A Delsarte–Yudin test of the matrices of AGL(1, 4) with all antipodes as a ground state of exp(−2r)/r on S⁸

N = 24 classical particles lie on the unit sphere in ℝ⁹, and r is the chord between two. The energy E sums exp(−2r)/r over all 276 pairs, and E₀ is its minimum. The candidate is the maps z ↦ az + b of GF(4), a ≠ 0, as orthogonal 3×3 matrices on the vectors of zero sum, scaled to unit Frobenius norm, together with their negatives.

Bounds are rounded outwards (lower ones down, upper ones up). Unlike other decimals, differences from a bound (also as percentages) use its printed value.

If g⁻¹g′ fixes j points, the inner product of g and g′ is (j − 1)/3. Besides the identity, the group has 3 elements with j = 0, 8 elements with j = 1. The negatives repeat each count with the opposite sign.

Write exp(−2r)/r as f(t), with t = x·y = 1 − r²/2. The zonal polynomials of S⁸ are P₁ = t, P₂ = (9t² − 1)/8, P₃ = (11t³ − 3t)/8, P₄ = (143t⁴ − 66t² + 3)/80, … Decimals are calculated from unrounded values, and then rounded.
t | partners n | f | P₂ | P₃ | P₄
−1 | 1 | 0.009157819 | 1 | −1 | 1
−1/3 | 3 | 0.02336769 | 0 | 2/27 | −13/405
0 | 16 | 0.04179407 | −1/8 | 0 | 3/80
1/3 | 3 | 0.08601427 | 0 | −2/27 | −13/405
So E/N = ½ Σ n f = 0.5030044. The candidate's structure factors S_k = 1 + Σ n P_k are S₁ = 0, S₂ = 0, S₃ = 0, S₄ = 65/27, so it's a 3-design. Any configuration's S_k are sums of squares, and for h = Σ c_k P_k,
2E/N = 24c₀ − h(1) + Σ n (f − h) + Σ_(k≥1) c_k S_k.
A bound needs h ≤ f and c₁, c₂, … ≥ 0.

Interpolating f at its own −1, −1/3, −1/3, 0, 0, 1/3, 1/3 gives Newton coefficients 0.009157819, 0.02131481, 0.0241013, 0.02958912, 0.03185232, 0.04840583, 0.0710117, and h = 0.0577253 + 0.1249589 P₁ + 0.1569296 P₂ + 0.1492343 P₃ + 0.1068344 P₄ + 0.05870281 P₅ + 0.02056447 P₆. It proves E₀/N ≥ 0.3552, and misses the candidate by (c₄S₄ + c₆S₆)/2 ≈ 0.148.

In an ideal 3-design, the 23 partners would have Σt = −1, Σt² = 5/3, Σt³ = −1. Gauss quadrature puts them at the roots of 21t² + 12t − 1, that is at −0.6452, 0.0738, with weights 3.75, 19.25. Let h touch f nearby. The divided differences of f at −5/8, −5/8, 1/10, 1/10 are
order 0: 0.01507257, 0.01507257, 0.05093653, 0.05093653
order 1: 0.02135923, 0.04946753, 0.1042298
order 2: 0.03877008, 0.07553412
order 3: 0.05070903
Newton's products expand as
t + 5/8 = 5/8 + P₁
(t + 5/8)² = 289/576 + (5/4) P₁ + (8/9) P₂
(t + 5/8)²(t − 1/10) = 511/5760 + (379/704) P₁ + (46/45) P₂ + (8/11) P₃
So h = 0.0523731 + 0.09712114 P₁ + 0.08629818 P₂ + 0.03687929 P₃. The slack f − h = (t + 5/8)²(t − 1/10)² f⁽⁴⁾(ξ)/24 is nonnegative, like every derivative of f. Hence E₀/N ≥ (24c₀ − h(1))/2 ≈ (24 × 0.0523731 − 0.2726717)/2, and
0.4921 ≤ E₀/N ≤ 0.5031.

These bounds differ by 0.0110, which is 6.2% of the 0.178 saved over random positions. Of the slack, 20.7% comes from t = −1, 8.8% from t = −1/3, 15.3% from t = 0 and 55.2% from t = 1/3. The candidate is not a ground state: numerical descent reaches a verified E/N ≤ 0.4983, which is below the candidate's E/N by 0.00470, or 43% of the gap. So 0.4921 ≤ E₀/N ≤ 0.4983.

Lower degrees give 0.442 (degree 1, contacts at −0.043) and 0.480 (degree 2, contacts at −1, 0.03).